Barta's bound for the Heisenberg model on a 7-site fragment of the honeycomb lattice

For 7 spins 1/2, H = Σ Sᵢ·Sⱼ over 6 bonds: 1–2, 2–3, 3–5, 4–6, 5–6, 6–7. Bound the lowest energy E with total Sᶻ = 1/2, and the step from E to the lowest energy with Sᶻ = 3/2.

Bounds are rounded outwards (lower ones down, upper ones up) unless marked “about”. Errors and the step's range come from the printed bounds.

Rotating the sublattice {1,3,6} by π about z (Marshall) makes every exchange element −1/2, so E ≥ min Hψ/ψ for any ψ > 0 on the 35 configurations with 3 spins down. By Lieb–Mattis the ground state has spin (4 − 3)/2 = 1/2, so E is its energy. If a counts antiparallel bonds, ψ = 1 has Hψ/ψ = 1.5 − a. As a is at most 6 and averages 6×2×3×4/(7×6) = 24/7, −4.5 ≤ E ≤ −1.928.

Take ψ = tᵃ with t = 1.37. Exchanging an antiparallel bond's spins adds −½t^(the change in a) to the diagonal energy. The worst configuration at each a:
a | configurations | down spins of the worst | Hψ/ψ
6 | 1 | {1,3,6} | −1.5 − ½(t⁻¹ + 4t⁻² + t⁻³) ≥ −3.126
5 | 4 | {2,5,6} | −1 − ½(3 + t⁻¹ + t⁻²) ≥ −3.132
4 | 13 | {1,5,6} | −0.5 − ½(t² + t + 2) ≥ −3.124
3 | 10 | {2,3,4} | −½(2t² + t) ≥ −2.562
2 | 5 | {2,3,5} | 0.5 − ½(t³ + t) ≥ −1.471
1 | 2 | {4,6,7} | 1 − ½(t³) ≥ −0.286
So E ≥ −3.132. Raising t worsens the row a = 4, and lowering it a = 5. Numerically, those values of a hold 26% and 36% of the true state's weight.

For comparison, H is the sum of the stars of 1, 2 and 3 bonds around {1,3,6}, with the minima −(1 + 2)/4, −(2 + 2)/4 and −(3 + 2)/4, so E ≥ −0.75 − 1 − 1.25 = −3.

The eigenvector certifies −2.73168 ≤ E ≤ −2.73167. Barta's and Rayleigh's bounds, each optimized, with parameters counted after symmetry and errors relative to that upper end:
  tᵃ (1 parameter): −3.130 (15%) and −2.592 (5.1%)
  a factor per bond and site (10 parameters): −2.805 (2.7%) and −2.699 (1.2%)
  + pairs at distance 2 (14 parameters): −2.783 (1.9%) and −2.7305 (0.043%)
  + all pairs (15 parameters): −2.760 (1.0%) and −2.73130 (0.014%)
Rayleigh's best t is about 1.727, and at its unrounded value Barta's bound is about −3.9.

With 2 spins down, such functions give [−2.20923, −2.209229]. So by them alone the step lies between −2.20923 + 2.7313 = 0.52207 and −2.209229 + 2.76 = 0.550771. That sector's eigenvector certifies [−2.209230, −2.209229], and the two eigenvectors narrow the difference to [0.52244, 0.522451].